A moment hierarchy for Mn₂₂ as a Möbius ladder with 11 rungs

All 22 sites are Mn²⁺ (s = 5/2). H = Σ J Sᵢ·Sⱼ over 33 bonds (model values, cm⁻¹):
J = 3 on the path 1–2–…–22, 1–22
J = 1 on 1–12, 2–13, 3–14, 4–15, 5–16, 6–17, 7–18, 8–19, 9–20, 10–21, 11–22
It has 1.3×10¹⁷ states and 44 site symmetries. Enclose its ground-state energy E₀.

Bounds are rounded outwards (lower ones down, upper ones up). Gaps and percentages come from the printed bounds.

Luttinger–Tisza. The matrix J has det(x − J) = (x + 7)(x − 7)(x⁵ + 2x⁴ − 38x³ − 35x² + 290x + 43)²(x⁵ − 2x⁴ − 38x³ + 35x² + 290x − 43)². Its lowest eigenvalue is −7, so J + μ ⪰ 0 for μ = 7. Then H + ½Σ μSᵢ² is a sum of squares, and E₀ ≥ −½Σ μ s(s+1) = −½(22×7×8.75) ≥ −673.75. With s² instead, unentangled states have ⟨H⟩ ≥ −481.25.

Or split H into solvable pieces and their symmetry images, and add up the minima. S(A) sums the spins on the sites A:
  0.5 S₁·S(2,12,22) ≥ −0.5×(5/2)×(15/2 + 1) = −10.625 [22 images]
  S₁·S(2,22) ≥ −(5/2)×(5 + 1) = −15 [22 images]
Pairs in several pieces get their full J: 2×1 + 2×0.5 = 3 on 1–2; 2×0.5 = 1 on 1–12 (and pairs equivalent by symmetry). So E₀ ≥ −22×10.625 − 22×15 = −563.75. Luttinger–Tisza's optimum would make 0.5 S₁·S(2,12,22) ≈ −13.1, below its minimum.

Matrix-product states of spin 0 keeping 10, 30, 100 and 300 multiplets (66 s) certify E₀ ≤ −523.22, −532.78, −534.73 and −534.88. From below, minimize ⟨H⟩ over moments that obey ⟨O†O⟩ ≥ 0 for O in a growing span of operators, and two commutator conditions that any ground state meets. Quadratics are Sᵢ·Sⱼ, Sᵢ×Sⱼ and the symmetric traceless tensors SᵢᵃSⱼᵇ (also with i = j). Gaps are relative to the best trial energy, −534.88:
  the identity and the 22 spins, which is Luttinger–Tisza with the best μ (11 moments, <0.1 s): E₀ ≥ −673.75, gap 26%
  + quadratics on the 33 bonds (96 moments, 0.1 s): E₀ ≥ −538.79, gap 0.73%
  + quadratics on 77 pairs within distance 2 (269 moments, 0.3 s): E₀ ≥ −537.82, gap 0.55%
  + quadratics on all 231 pairs (712 moments, 3 s): E₀ ≥ −536.25, gap 0.26%
  + ⟨[H, Sᵢ·Sⱼ×Sₖ]⟩ = 0 (712 moments, 3 s): E₀ ≥ −536.23, gap 0.25%
  + ⟨[O†, [H, O]]⟩ ≥ 0 (712 moments, 7 s): E₀ ≥ −535.95, gap 0.20%
  + Sᵢ(Sⱼ·Sₖ) and Sᵢ·Sⱼ×Sₖ on connected sites (1687 moments, 14 s): E₀ ≥ −535.07, gap 0.036%
So −24.322 ≤ E₀/22 ≤ −24.312. Entanglement gains at least −481.25 + 534.88 = 53.63 cm⁻¹, and the enclosure's width, 0.19, is 0.35% of that.

The quadratics gain 137.5 in reaching −536.25. That bound falls to −545.93 (7% of the gain lost) without Sᵢ·Sⱼ, falls to −626.53 (66% of the gain lost) without Sᵢ×Sⱼ and barely changes without the tensors.

Uncertified mean ⟨Sᵢ·Sⱼ⟩ in the last relaxation (trial state in brackets), for 187 of the 231 pairs:
  distance 1: −7.09 (−7.09) on 22 pairs like 1–2, −6.11 (−6.11) on 11 pairs like 1–12
  distance 2: 5.80 (5.80) on 22 pairs like 1–3, 5.72 (5.72) on 22 pairs like 1–11
  distance 3: −5.50 (−5.51) on 22 pairs like 1–4, −5.56 (−5.57) on 22 pairs like 1–10
  distance 4: 5.27 (5.28) on 22 pairs like 1–5
  distance 5: −5.21 (−5.23) on 22 pairs like 1–6
  distance 6: 5.17 (5.19) on 22 pairs like 1–7
The pieces' gap of 5.4% arises as the trial state's unrounded correlations give 0.5 S₁·S(2,12,22) ≈ −10.14 against −10.625 and S₁·S(2,22) ≈ −14.17 against −15.

With ⟨H⟩ at most the trial energy, quadratics and commutators certify that in any ground state ⟨Sᵢ·Sⱼ⟩, averaged over the 11 pairs like 1–12, is in [−6.23, −5.9], out of [−8.75, 6.25]. Likewise S(S+1) ≤ 3.4, so the total spin is at most 1. As no loop is frustrated, Lieb–Mattis does better, and gives exactly 0.